Seven particles with a power-law potential in two dimensions: the lowest level of each permutation symmetry

Seven particles of equal mass move in the two-dimensional continuum at zero total momentum, with H = Σpᵢ²/2m + Σv(rᵢⱼ) over 21 pairs and v(r) = r^(3/2). Units are ħ = m = 1. Functions of their positions are sorted by Young diagrams, from the symmetric [7] to the antisymmetric [1,1,1,1,1,1,1]. Bound the bottom E of the spectrum for each diagram. Which orderings follow?

Bounds and ranges are rounded outwards (lower ends down, upper ends up). Gaps come from the printed numbers.

Pairs. At zero total momentum H is the sum over pairs of ap² + v with a = 2/7 (Hall–Post), so an even pair is above that operator's lowest even level, and an odd pair above its lowest odd one. These are at least 1.101 and 2.042. On average, even pairs outnumber odd ones by the diagram's content, Σ(column − row).
Stars. H is also half the sum, over each choice of a central particle, of the others moving independently around it in ap² + v with a = 1/6 (Lévy-Leblond). They must fill its levels as if each column of the diagram were one kind of fermion. Let Fₙ be the sum of the lowest n states; labels such as 1p count the levels within a partial wave. A column of length n then contributes [(7 − n)Fₙ + nFₙ₋₁]/2. The lowest states are at or above 0.874 (1s), 1.620 (1p ×2), 2.265 (2s) and 2.313 (1d ×2).
diagram | content | even, odd pairs | pairs: E ≥
[7] | 21 | 21, 0 | 23.12
[6,1] | 14 | 17.5, 3.5 | 26.41
[5,2] | 9 | 15, 6 | 28.76
[5,1,1] | 7 | 14, 7 | 29.70
[4,3] | 6 | 13.5, 7.5 | 30.17
[4,2,1] | 3 | 12, 9 | 31.59
[4,1,1,1] | 0 | 10.5, 10.5 | 33.00
[3,3,1] | 1 | 11, 10 | 32.53
[3,2,2] | −1 | 10, 11 | 33.47
[3,2,1,1] | −3 | 9, 12 | 34.41
[3,1,1,1,1] | −7 | 7, 14 | 36.29
[2,2,2,1] | −6 | 7.5, 13.5 | 35.82
[2,2,1,1,1] | −9 | 6, 15 | 37.23
[2,1,1,1,1,1] | −14 | 3.5, 17.5 | 39.58
[1,1,1,1,1,1,1] | −21 | 0, 21 | 42.88
Stars beat pairs for none of these; for [1,1,1,1,1,1,1] they give 3.5 F₆ ≥ 38.51.

Upper bounds come from one determinant for each column, a product that has exactly that symmetry because the columns fill nested sets of oscillator orbitals, the lowest being exp(−r²/2s), filled in the order x, y, xx, xy, …. With Q quanta, their internal kinetic energy is (Q + 6)/2s, and their potential energy is a sum of Talmi integrals Iₖ, the means of v in the densities r²ᵏ exp(−r²/2s). As v is concave in r², any tangent α + λr² lies above it, and that solvable problem bounds E from the same side (envelope theory). The gap to the best lower bound is relative to the trial state's kinetic energy.
diagram | Q | ⟨V⟩ | s | E ≤ | envelope: E ≤ | gap
[7] | 0 | 21I₀ | 0.302 | 23.16 | 24.31 | 0.40%
[6,1] | 1 | (35/2)I₀ + (7/2)I₁ | 0.309 | 26.47 | 27.74 | 0.53%
[5,2] | 2 | (59/4)I₀ + (11/2)I₁ + (3/4)I₂ | 0.314 | 29.72 | 31.10 | 7.5%
[5,1,1] | 2 | 14I₀ + 7I₁ | 0.314 | 29.76 | 31.10 | 0.47%
[4,3] | 3 | (51/4)I₀ + 6I₁ + (9/4)I₂ | 0.319 | 32.92 | 34.41 | 19%
[4,2,1] | 3 | (23/2)I₀ + (17/2)I₁ + I₂ | 0.318 | 32.99 | 34.41 | 9.9%
[4,1,1,1] | 4 | (81/8)I₀ + 10I₁ − (11/8)I₂ + (9/4)I₃ | 0.323 | 36.07 | 37.66 | 20%
[3,3,1] | 4 | (39/4)I₀ + (17/2)I₁ + (11/4)I₂ | 0.323 | 36.17 | 37.66 | 24%
[3,2,2] | 4 | 9I₀ + 10I₁ + 2I₂ | 0.322 | 36.22 | 37.66 | 18%
[3,2,1,1] | 5 | (131/16)I₀ + (181/16)I₁ − (27/16)I₂ + (51/16)I₃ | 0.327 | 39.22 | 40.86 | 29%
[3,1,1,1,1] | 6 | (25/4)I₀ + (107/8)I₁ − (7/2)I₂ + (39/8)I₃ | 0.331 | 42.35 | 44.03 | 33%
[2,2,2,1] | 6 | 6I₀ + (99/8)I₁ − (3/4)I₂ + (27/8)I₃ | 0.33 | 42.42 | 44.03 | 36%
[2,2,1,1,1] | 7 | (79/16)I₀ + (221/16)I₁ − (63/16)I₂ + (99/16)I₃ | 0.334 | 45.44 | 47.15 | 42%
[2,1,1,1,1,1] | 8 | 3I₀ + 17I₁ − 8I₂ + 9I₃ | 0.337 | 48.51 | 50.24 | 43%
[1,1,1,1,1,1,1] | 11 | (173/8)I₁ − (39/2)I₂ + (207/8)I₃ − (53/4)I₄ + (25/4)I₅ | 0.345 | 57.41 | 59.34 | 59%

What follows. The bounds order 81 of the 105 pairs of diagrams, through chains of these steps: [7] is below [6,1]; [6,1] is below [5,2] and [5,1,1]; [5,2] and [5,1,1] are below [4,3], [4,2,1] and [3,3,1]; [4,3] and [4,2,1] are below [4,1,1,1], [3,2,2], [3,2,1,1] and [2,2,2,1]; [4,1,1,1], [3,3,1] and [3,2,2] are below [3,1,1,1,1], [2,2,1,1,1] and [2,1,1,1,1,1]; [3,2,1,1] is below [2,1,1,1,1,1] and [1,1,1,1,1,1,1]; and more. Among them is [5,1,1] < [4,3], where neither diagram comes from the other by moving boxes downwards. The step from [7] to [6,1] costs between 3.25 and 3.35.